The π population of C3 in azete from density matrices under an energy cap

Azete, C₃H₃N, is the planar ring N–CH–CH–CH, numbered 1 to 4 in that order. The ring atoms lie on a circle in the yz plane, with z pointing from its centre to N1 and numbers increasing from +z towards +y, and outside bonds are radial. It has N1–C2 = 1.28, C2–C3 = 1.55, C3–C4 = 1.34, C4–N1 = 1.55 and C–H = 1.09 Å. Ĥ is the Coulomb Hamiltonian of 4 π electrons (24 more are frozen) in 4 orbitals: π₁² π₂² of Hartree–Fock (RHF) in cc-pVDZ, and the 2 virtual π combinations closest to the STO-3G space. Its rounded integrals define a finite-basis problem, not the continuum one. Energies are in mEh, with totals counted from E(RHF) = −169.648 Eh. The Fock levels are π₁ −521 (34% on N1), π₂ −316 (34% on C3), π₃ 171 (32% on C2) and π₄ 360 (28% on C3). Percentages are uncertified weights of orbitals on atoms and, below, of vectors in excitations i → a of the RHF determinant (only the largest are listed).

ψ is the lowest of 20 ¹A′ states (in Cs), and A is the π population of C3, the number of electrons in its atomic orbital. Operators are projected on these states. Atomic orbitals are the valence STO-3G functions, projected on the active orbitals and Löwdin-orthogonalized. Enclose ⟨A⟩ in ψ by semidefinite programs over the 86 elements of the one- and two-electron density matrices, given the electron number N, the spin S and an upper bound U on the energy. Bounds are rounded outwards. Widths are taken from the printed bounds; other table entries, intermediate steps and diagnostics use unrounded values.

The one-electron matrix of A has the rounded eigenvalues 0 (×3), 1. Filling the unrounded ones from either end with 2 pairs gives A₋ = 0 ≤ A ≤ A₊ = 2. Shell by shell, RHF gives 2×0.1844 (π₁) + 2×0.3364 (π₂) ≈ 1.042. Every state has ⟨O†O⟩ ≥ 0 for O ~ aa (D), a†a† (Q) and a†a (G), and ⟨O†O + OO†⟩ ≥ 0 for aaa (T1) and a†aa (T2). For O ~ a†a that keep its spin and spatial symmetry, the eigenstate ψ also obeys 6 Brillouin equations ⟨[Ĥ, O]⟩ = 0 (B) and, being the lowest, stability, ⟨[O†, [Ĥ, O]]⟩ ≥ 0 (St). So ⟨A⟩ lies between the extremes of A over all density matrices that pass these tests and have ⟨Ĥ⟩ ≤ U; no gap is needed. With U = −65.16, from full CI, verified dual solutions give these intervals, whose widths are in units of 0.0263, the distance from RHF's 1.0417 to the uncertified true 1.0154:
conditions | largest block | seconds | energy ≥ | ⟨A⟩ | width
D and occupations ≤ 2 | 10 | 0.032 | −463 | [A₋, A₊] | 76
DQ | 10 | 0.034 | −111 | [0.70, 1.34] | 24
DQG | 16 | 0.055 | −65.68 | [0.979, 1.052] | 2.8
DQG + B | 16 | 0.053 | −65.68 | [1.0105, 1.0201] | 0.37
DQG + T1 + T2 | 64 | 0.24 | −65.171 | [1.010, 1.021] | 0.42
DQG + T1 + T2 + B | 64 | 0.25 | −65.171 | [1.0149, 1.0160] | 0.042

B removes 87% of the DQG width. It cannot raise the energy bound, since the relaxed set is closed under orbital rotations. T1 and T2 take the distance from that bound to U from 0.52 to 0.011, for which a square-root law predicts a width of 0.073×√(0.011/0.52) ≈ 0.011; it is 0.011. Keeping occupations between 0 and 2, DQG + B gives [1.007, 1.021] without D, [1.009, 1.021] without Q and [0.93, 1.09] without G.

On states of this N and S, with the squares O†O sorted by O's spin, the DQG certificates read, with rounded multipliers, A − 0.979 ⪰ 0.0353(U − Ĥ) + squares, whose mean in ψ includes 76% from singlet G, 16% from triplet G and 3.8% from singlet Q; and 1.052 − A ⪰ 0.0355(U − Ĥ) + squares, whose mean in ψ includes 73% from singlet G, 19% from triplet G and 4.2% from singlet Q. DQG's extreme one-electron density matrices (uncertified) differ most in:
element | of A | at the minimum | in ψ | at the maximum
π₂–π₃ | 0.26 | −0.075 | −0.049 | −0.021
π₂–π₄ | 0.306 | −0.013 | 0.007 | 0.025
π₁–π₄ | 0.227 | −0.022 | −0.009 | 0.005
π₁–π₃ | 0.192 | 0.003 | 0.013 | 0.024
The minimum has |⟨[Ĥ, O]⟩| = 31 for the rotation of π₂ into π₄, and a violated doublet T2 condition, led by a†(π₂) a(π₃) a(π₂). The maximum has |⟨[Ĥ, O]⟩| = 31 for the rotation of π₂ into π₄, and a violated doublet T2 condition, led by a†(π₂) a(π₃) a(π₂).

Looser caps give these intervals, beside the extremes over genuine states under the same cap:
cap U | all ¹A′ states (uncertified) | DQG | DQG + B | DQG + B + St
none | – | [A₋, A₊] | [0.04, 1.95] | [0.44, 1.52]
0 (RHF) | [0.60, 1.44] | [0.59, 1.45] | [0.88, 1.14] | [0.88, 1.14]
−62.5 (CISD) | [0.93, 1.10] | [0.92, 1.11] | [1.002, 1.029] | [1.002, 1.029]
−65.16 (full CI) | [1.010, 1.020] | [0.979, 1.052] | [1.0105, 1.0201] | [1.0105, 1.0201]

Under the RHF and CISD caps, DQG + B gives a narrower interval than perfect knowledge of which density matrices belong to states would. With no cap, B and St leave 54% of DQG's interval, and B alone 96%. The RHF value, 1.04173, is first excluded by DQG + B, and DQG + T1 + T2 + B proves that correlation in this space lowers ⟨A⟩ by 0.0257 to 0.0269.